A random-field ferromagnet on the triangular lattice, repeating every 9 sites

The infinite triangular lattice consists of the integer points (x, y), with metric R² = x² + xy + y². Spins σ = ±1 have H = −Σ J σσ′ − Σ η σ, with bonds on the pairs at R² = 1. The couplings have periods (3,0) and (0,3). Counting x from 0 along each row, the rows y = 0 to 2 of a cell are abc, def, ghi. Two letters name a bond, which may cross into the next cell. Unless listed, J = 1 and η = 0.

Sample 1: η = −1 on d; η = 1 on b; η = 2 on a; η = 3 on e, h; η = 4 on i; η = −5 on g.
Sample 2: η = 1 on i; η = −3 on h; η = −5 on e; η = −6 on b, c, d; η = 6 on f.
Sample 3: η = −1 on c; η = 2 on g; η = −4 on b, f; η = 4 on h; η = 6 on d.
Sample 4: η = −3 on c; η = 3 on f; η = −4 on h; η = −5 on d.

Bound each sample's ground-state energy per cell, E₀, over all configurations of the infinite lattice.

Per cell, E = −S + 2W, where S is the sum of the strengths |J| and |η|, and W is that sum over the broken (positive) terms. A path of bonds between opposite fields, written [a…b], must break a bond or an end's field. If such paths are weighted so that those through each term add to at most its strength, their total weight is at most W. Those tried here repeat no letter and have at most 6 terms.

Sample 1 has S = 46. Its shortest candidates have 3 terms ([ad], [ag], [bd], [de], [di], [eg], [gh], [gi]), and the best weights give W ≥ 5. Breaking ag, eg, gh, gi, d in every cell (a single letter is a field) would pay for these, but gives [adg] no break. Allowing up to 4 terms (44 candidates) gives 6.
The certificate puts weight 1 on [ad], [ag], [eg], [gh], [gi], [ecg]. So E₀ ≥ −46 + 2·6 = −34.
Setting σ = +1 on the whole cell breaks d, g, so W = 6 and E₀ = −34. The shortest paths proved 83% of W. A ground state can break terms with spare strength only at zero density, and here these are ab, ac, af, ah, bc, bd, be, bh, bi, cf, ci, de, df, dg, di, ef, eh, fh, fi, hi, b, e, h, i.

Sample 2 has S = 60. Its shortest candidates have 3 terms ([bi], [cf], [ci], [df], [di], [ef], [fh], [hi]), and the best weights give W ≥ 5. Breaking cf, df, ef, fh, i in every cell would pay for these, but gives [bif] no break. Allowing up to 4 terms (44 candidates) gives 7.
The certificate puts weight 1 on [bi], [cf], [df], [ef], [fh], [cif], [daf]. So E₀ ≥ −60 + 2·7 = −46.
Setting σ = −1 on the whole cell breaks f, i, so W = 7 and E₀ = −46. The shortest paths proved 71% of W. Strength is spare on ab, ac, ag, ah, bc, bd, be, bh, ce, cg, de, dg, di, eg, eh, gh, gi, hi, b, c, d, e, h.

Sample 3 has S = 48. Its shortest candidates have 3 terms ([bd], [bh], [cg], [df], [fh]), and the best weights give W ≥ 5. Breaking bd, bh, cg, df, fh in every cell would pay for these, but gives [beh] no break. Allowing up to 4 terms (44 candidates) gives 9.
The certificate puts weight 1 on [bh], [bd], [cg], [df], [fh], [bih], [bah], [daf], [dif]. So E₀ ≥ −48 + 2·9 = −30.
Setting σ = +1 on the whole cell breaks b, c, f, so W = 9 and E₀ = −30. The shortest paths proved 56% of W. Strength is spare on ac, ag, bc, be, ce, cf, ci, de, dg, ef, eg, eh, gh, gi, d, g.

Sample 4 has S = 42. Its shortest candidates have 3 terms ([cf], [df], [fh]), and the best weights give W ≥ 3.
The certificate puts weight 1 on [cf], [df], [fh]. So E₀ ≥ −42 + 2·3 = −36.
Setting σ = −1 on the whole cell breaks f, so W = 3 and E₀ = −36.

All this took 0.08 s.